Stretching zero-point energy of S-methyl thioacetate

Consider the 6 bonds to hydrogen of S-methyl thioacetate (SMILES CSC(C)=O), with the dihedral O–C–S–C near 0°, leaving out all other motion: 1 and 2 are C–H (1.101 Å, a = 1.93 Å⁻¹); 3 is C–H (1.098 Å, a = 1.92 Å⁻¹); 4 and 5 are C–H (1.098 Å, a = 1.94 Å⁻¹); 6 is C–H (1.098 Å, a = 1.92 Å⁻¹). With Δrᵢ a bond's extension and aᵢ its Morse parameter, let xᵢ = aᵢΔrᵢ ∈ ℝ, pᵢ = −i∂/∂xᵢ and yᵢ = 1 − exp(−xᵢ). Wilson's kinetic matrix and B3LYP/def2-SVP force constants, rounded and without couplings under 0.4%, give symmetric matrices g and f. In cm⁻¹, H = p·gp + y·fy, with

p·gp = 67.5(p₁² + p₂²) + 66.8(p₃² + p₆²) + 68.2(p₄² + p₅²) − 3.2p₁p₂ − 3.5(p₁p₃ + p₂p₃ + p₄p₅) − 3.6(p₄p₆ + p₅p₆),
y·fy = 35900(y₁² + y₂²) + 37100y₃² + 36200(y₄² + y₅²) + 37000y₆² + 300y₁y₂.

Bound its lowest eigenvalue E. All claims are about this model, not about experiment.

Bounds, including any figure marked "at least", are rounded outwards (lower ones down, upper ones up); within lower bounds, ε and d·η/2 are rounded up, and the bonds' energies down. The percentages below come from the printed numbers.

Uncoupled, each bond would be a Morse oscillator with energy √(gᵢᵢfᵢᵢ) − gᵢᵢ/4, in all 2·1539.804 + 1557.555 + 2·1554.204 + 1555.432 = 9301.003. Since |2gᵢⱼpᵢpⱼ| ≤ ε(gᵢᵢpᵢ² + gⱼⱼpⱼ²) for ε = |gᵢⱼ|/√(gᵢᵢgⱼⱼ), and likewise for f, paying for the cross terms leaves the shares (0.949, 0.949, 0.946, 0.947, 0.947, 0.946) of the gᵢᵢ and (0.995, 0.995, 1, 1, 1, 1) of the fᵢᵢ. So E ≥ 2·1496.65 + 1515.36 + 2·1512.9 + 1513.29 = 9047.75, and with one quantum in bond 1 the next level is at least 11944.97.

Completing a square with any vector field F(x) gives p·gp ≥ div F − F·g⁻¹F. Take F = N(y − η) for a matrix N with diagonal d, so that div F = Σdᵢ(1 − yᵢ), and put η = f⁻¹d/2. What remains is a quadratic form, and

E ≥ tr N − d·η/2 whenever f − Nᵀg⁻¹N ⪰ 0.

For N = diag(1520.5, 1520.5, 1532.9, 1529.6, 1529.6, 1529.6) that matrix has the pivots 1610, 1310, 0.740, 1850, 1400, 0.745, and E ≥ 9162.7 − 96.03. The choice N = √(gf) makes the matrix vanish. Its trace is half the sum of the harmonic frequencies 3048.2, 3059.2, 3143.5, 3181.8, 3182.6, 3185.8, which before their rounding is at least 9400.581. It has d = (1556.39, 1556.39, 1573.99, 1570.98, 1570.98, 1571.85) and η = (0.0216, 0.0216, 0.0212, 0.0217, 0.0217, 0.0212), whose unrounded values give d·η/2 ≤ 101.074.

From above, take the product of exp(−bᵢ(1 − mᵢ)xᵢ + bᵢyᵢ), with b = (23.06, 23.06, 23.57, 23.04, 23.04, 23.53) and means ⟨y⟩ = m = (0.0216, 0.0216, 0.0212, 0.0217, 0.0217, 0.0212). Its energy is 4599.95 (kinetic) + 4600.16 (variances) + 101.03 (m·fm). Ritz's method multiplies it by polynomials in y. Each distance below is to the best opposite bound, 9299.519605 or 9299.519607, relative to the anharmonic correction 101.074.

method | bound | distance | time
N diagonal | ≥ 9066.67 | 230% | 30 ms
N on bonds that meet (18 entries) | ≥ 9299.507 | 0.012% | 20 ms
N full (36 entries) | ≥ 9299.507 | 0.012% | 10 ms
degree 0 (1 function) | ≤ 9301.2 | 1.7% | 30 ms
degree 2 (28 functions) | ≤ 9299.544 | 0.024% | 30 ms
degree 4 (210 functions) | ≤ 9299.519648 | 4.3×10⁻⁵% | 50 ms
degree 6 (924 functions) | ≤ 9299.519607 | 2.0×10⁻⁶% | 70 ms

Temple's inequality, with the variance 0.002448 at degree 6 and the next level's bound 11944.97, gives E ≥ 9299.519605. That beats the full N. So 9299.519605 ≤ E ≤ 9299.519607 for S-methyl thioacetate, and the uncoupled value is too high by at least 1.4.

Forcing some entries of N to zero, and maximizing its trace again, shows what the 5 kinds of pair with the largest |NᵢⱼNⱼᵢ| are worth; the loss is the fall in the lower bound. Couplings are relative to the geometric mean of the diagonal, and the correlation of the y's is the Ritz state's.

pairs | bonds | in g | in f | correlation | loss
(4,6) (5,6) | C–H, C–H | −0.027 | 0 | −0.013 | 58
(1,3) (2,3) | C–H, C–H | −0.026 | 0 | −0.013 | 57
(4,5) | C–H, C–H | −0.026 | 0 | −0.013 | 40
(1,2) | C–H, C–H | −0.024 | 0.004 | −0.014 | 30
(1,4) (2,5) | C–H, C–H | 0 | 0 | 0.000 | <0.3

For other masses, recalculate the full N, and the Ritz value at degree 6 with b and m adapted to the new g. A deuteron on bond 1 makes g₁₁ = 36.37 and 8892.947 ≤ E ≤ 8892.962. A deuteron on bond 3 makes g₃₃ = 35.99 and 8888.168 ≤ E ≤ 8888.182. A deuteron on bond 4 makes g₄₄ = 36.75 and 8889.212 ≤ E ≤ 8889.227. A deuteron on bond 6 makes g₆₆ = 35.99 and 8888.717 ≤ E ≤ 8888.731. In this model deuterium therefore prefers bond 3 (C–H), by at least 0.53 cm⁻¹.

Gaps and ratios use the printed bounds unless stated. Intermediate decimals and uncertified values are each rounded from full precision. The final lower bound is from Temple's inequality.